Temple and Lehmann bounds for a string-breaking potential for strangeonium in the p wave

In the continuum in three dimensions, H = −2∇² + V(r), in GeV and GeV⁻¹, for two quarks of mass 0.5, with V(r) = −0.5/r + 4(1 − e^(−0.05r)). Bound the lowest level E with ℓ = 1, using N-term polynomials in r times r² e^(−0.5r) or in r² times r² e^(−0.04r²) as reduced radial functions. Errors are relative to the binding energy below V(∞) = 4.

Bounds are rounded outwards (lower ones down, upper ones up), and Temple's parameter ρ is rounded down. Errors and the gap come from the printed numbers.

Temple's bound, E ≥ ⟨H⟩ − σ²/(ρ − ⟨H⟩) with σ² = ⟨H²⟩ − ⟨H⟩², follows from (H − E)(H − ρ) ≥ 0. It needs a ρ above ⟨H⟩ and no higher than the rest of this sector's spectrum. Interval arithmetic shows V + 4/r² ≥ 2.2177 + 0.03359928/sinh²(0.11r) − 1.87652608 sech²(0.11r). That Pöschl–Teller potential, a constant plus 2[α²s(s − 1)/sinh²(αr) − α²b(b + 1) sech²(αr)] with α = 0.11, s = 1.78 and b = 8.32, adds 2[−α²(b − s − 2n)²] to that constant for n nodes. It therefore has its second level at 2.2177 + 2[−(0.11·4.54)²] ≈ 1.7189, so take ρ = 1.71. For reference, node counting gives 1.20746278 < E < 1.20746279. The tables give the N-term Ritz upper bound, that state's variance and Temple bound, and Lehmann's lower bound. Brackets give errors from the middle of the node count's interval.

For u = r² e^(−0.5r), Hu/u = 3.5/r + 3.5 − 4e^(−0.05r). ⟨1/r⟩ = 1/4 = 0.25 and ⟨e^(−0.05r)⟩ = 3200000/4084101 ≈ 0.7835262, so ⟨H⟩ ≈ 1.240895. The square is 12.25/r² + 24.5/r + 12.25 − 28e^(−0.05r)/r − 28e^(−0.05r) + 16e^(−0.1r), so ⟨H²⟩ ≈ 1.02083 + 6.12500 + 12.25000 − 5.75892 − 21.93873 + 9.93474 ≈ 1.63292 and σ² ≈ 0.09310. Temple subtracts 0.09310/0.4691 ≈ 0.1985.
With u normalized and ru added, the matrices of 1, H and H² are S ≈ [[1, 5], [5, 30]], H ≈ [[1.2409, 6.07569], [6.07569, 39.2182]] and G ≈ [[1.63292, 7.2916], [7.2916, 52.9052]]. From the unrounded entries, Ritz's equation is λ² − 3.13764λ + 2.35034 ≈ 0. Lehmann's bound, the best Temple bound in the span, is the root below ρ of det(G − ρH − λ(H − ρS)), here λ² − 6.11613λ + 5.88047 ≈ 0.
N | Ritz | its σ² | its Temple bound | Lehmann
1 | 1.241 (1.2%) | 0.0931 | 1.04 (6.0%) | 1.04 (6.0%)
2 | 1.236 (1.0%) | 0.0571 | 1.115 (3.3%) | 1.194 (0.48%)
3 | 1.2104 (0.11%) | 0.00375 | 1.2028 (0.17%) | 1.2049 (0.092%)
4 | 1.20823 (0.027%) | 0.00556 | 1.197 (0.37%) | 1.2051 (0.085%)
6 | 1.207530 (0.0024%) | 0.000171 | 1.20718 (0.010%) | 1.20732 (0.0051%)
8 | 1.2074697 (0.00025%) | 0.0000807 | 1.20730 (0.0058%) | 1.207415 (0.0017%)
At N = 8 (50 ms), the Ritz state's innermost 1% of probability carries 80% of σ², and its outermost 1% carries 5%. The node count's ρ = 1.737 would take Lehmann's bound to 1.2074549 (0.00028%).

For u = r² e^(−0.04r²), Hu/u = −0.5/r + 4.8 − 0.0128r² − 4e^(−0.05r). ⟨1/r⟩ = 4√2/(15√π) ≈ 0.212769, ⟨r²⟩ = 125/4 = 31.25 and ⟨e^(−0.05r)⟩ ≈ 0.769277, so ⟨H⟩ ≈ 1.2165075. The square is 0.25/r² − 4.8/r + 23.04 + 0.0128r − 0.12288r² + 0.00016384r⁴ + 4e^(−0.05r)/r − 38.4e^(−0.05r) + 0.1024r²e^(−0.05r) + 16e^(−0.1r), so ⟨H²⟩ ≈ 0.01333333 − 1.02129224 + 23.04000000 + 0.06808615 − 3.84000000 + 0.22400000 + 0.67526321 − 29.54023579 + 2.33432644 + 9.53668626 ≈ 1.4901674 and σ² ≈ 0.0102769. Temple subtracts 0.0102769/0.493493 ≈ 0.02082.
Adding r²u gives S ≈ [[1, 31.25], [31.25, 1367.19]], H ≈ [[1.21651, 38.6558], [38.6558, 1916.72]] and G ≈ [[1.49017, 48.4318], [48.4318, 2794.77]]. From the unrounded entries, Ritz's equation is λ² − 2.979657λ + 2.143836 ≈ 0. Lehmann's is λ² − 3.339844λ + 2.563738 ≈ 0.
N | Ritz | its σ² | its Temple bound | Lehmann
1 | 1.2166 (0.33%) | 0.0103 | 1.195 (0.45%) | 1.195 (0.45%)
2 | 1.2146 (0.26%) | 0.00952 | 1.195 (0.45%) | 1.195 (0.45%)
3 | 1.2090 (0.055%) | 0.00356 | 1.2018 (0.20%) | 1.2038 (0.13%)
4 | 1.20828 (0.029%) | 0.00244 | 1.2034 (0.15%) | 1.2040 (0.12%)
6 | 1.20768 (0.0078%) | 0.00104 | 1.2056 (0.067%) | 1.2058 (0.060%)
8 | 1.207548 (0.0031%) | 0.000573 | 1.2064 (0.038%) | 1.20648 (0.035%)
At N = 8 (1.1 s), the Ritz state's innermost 1% of probability carries 64% of σ², and its outermost 1% carries 6%.

With ρ = 1.71, the tables give at best 1.207415 ≤ E ≤ 1.2074697, a gap of 0.0020%.